Completing the square for a Mie (8, 4) potential on the half-line

A particle on the half-line x > 0, with ψ(0) = 0, has H = −d²/dx² + V with V = 400/x⁸ − 800/x⁴ (ħ²/2m = 1). E₀ is its lowest energy. Bound E₀ from below by factorizing H, and from above by a trial state.

Bounds are rounded outwards (lower ones down, upper ones up). Gaps, and the percentages by which bounds miss, come from the rounded numbers as printed.

Writing ψ = xf(x) makes f a radial function in 3 dimensions, with ∇²f = f″ + 2f′/x and weight x².

For real W(x), integrating ‖f′ + Wf‖² by parts gives H = A†A + U, with A = d/dx + W and U = V + div W − W², where div W = W′ + 2W/x (it is enough to treat f that vanish near x = 0). As A†A ≥ 0, E₀ ≥ inf U, and a number lies under U if the difference can be written with no negative term.

With W = a, U = −a² + 2a/x − 800/x⁴ + 400/x⁸, and inf U is largest near a = 1.00. For W = 1,
  div W = 2/x and W² = 1
  U = −1 + 2/x − 800/x⁴ + 400/x⁸
  x⁸(U + 400) = 399x⁸ + 2x⁷ − 800x⁴ + 400 = (x − 1)²(399x⁶ + 800x⁵ + 1200x⁴ + 1600x³ + 1200x² + 800x + 400) + x⁶ ≥ 0
so E₀ ≥ −400.

With W = b + a/x⁴, U = −b² + 2b/x − (2ab + 800)/x⁴ − 2a/x⁵ + (400 − a²)/x⁸, and inf U is largest near a = −19.5 and b = 18.1. For W = 361/20 − 39/(2x⁴),
  div W = 361/(10x) + 39/x⁵ and W² = 130321/400 − 14079/(20x⁴) + 1521/(4x⁸)
  U = −130321/400 + 361/(10x) − 1921/(20x⁴) + 39/x⁵ + 79/(4x⁸)
  x⁸(U + 1636/5) = 559x⁸/400 + 361x⁷/10 − 1921x⁴/20 + 39x³ + 79/4 = (x − 1)²(559x⁶/400 + 7779x⁵/200 + 30557x⁴/400 + 11389x³/100 + 4427x²/80 + 7157x/200 + 93/400) + 16(x − 883/800)² + 1011/40000 ≥ 0
so E₀ ≥ −1636/5 = −327.2.

Upper bound. The mean energy of any trial state is at least E₀. Take f = φ = x^(79/2) e^(−37x²/2), so that f′/φ = 79/(2x) − 37x. Averaging over the normalized φ², ⟨xⁿ⁺²⟩/⟨xⁿ⟩ = (n + 82)/74, so ⟨1/x⁸⟩ = 50653/59280, ⟨1/x⁴⟩ = 1369/1560, ⟨1/x²⟩ = 37/40 and ⟨x²⟩ = 41/37. Then
  kinetic = ⟨1369x² − 2923 + 6241/(4x²)⟩ = 1517 − 2923 + 230917/160 = 5957/160
  potential = ⟨−800/x⁴ + 400/x⁸⟩ = −27380/39 + 253265/741 = −6845/19
and E₀ ≤ 5957/160 − 6845/19 < −323.0.

So −327.2 ≤ E₀ ≤ −323.0, a gap of 5.6% of the zero-point energy (75.1). Numerically (uncertified) E₀ ≈ −324.91. On the same scale the lower bounds −400.0 and −327.2 miss it by 100% and 3.0%, and the upper by 2.5%. In the numerical state, and for the last W, ⟨A†A⟩ makes up 1% of E₀ + 1636/5 and ⟨U + 1636/5⟩ the other 99%.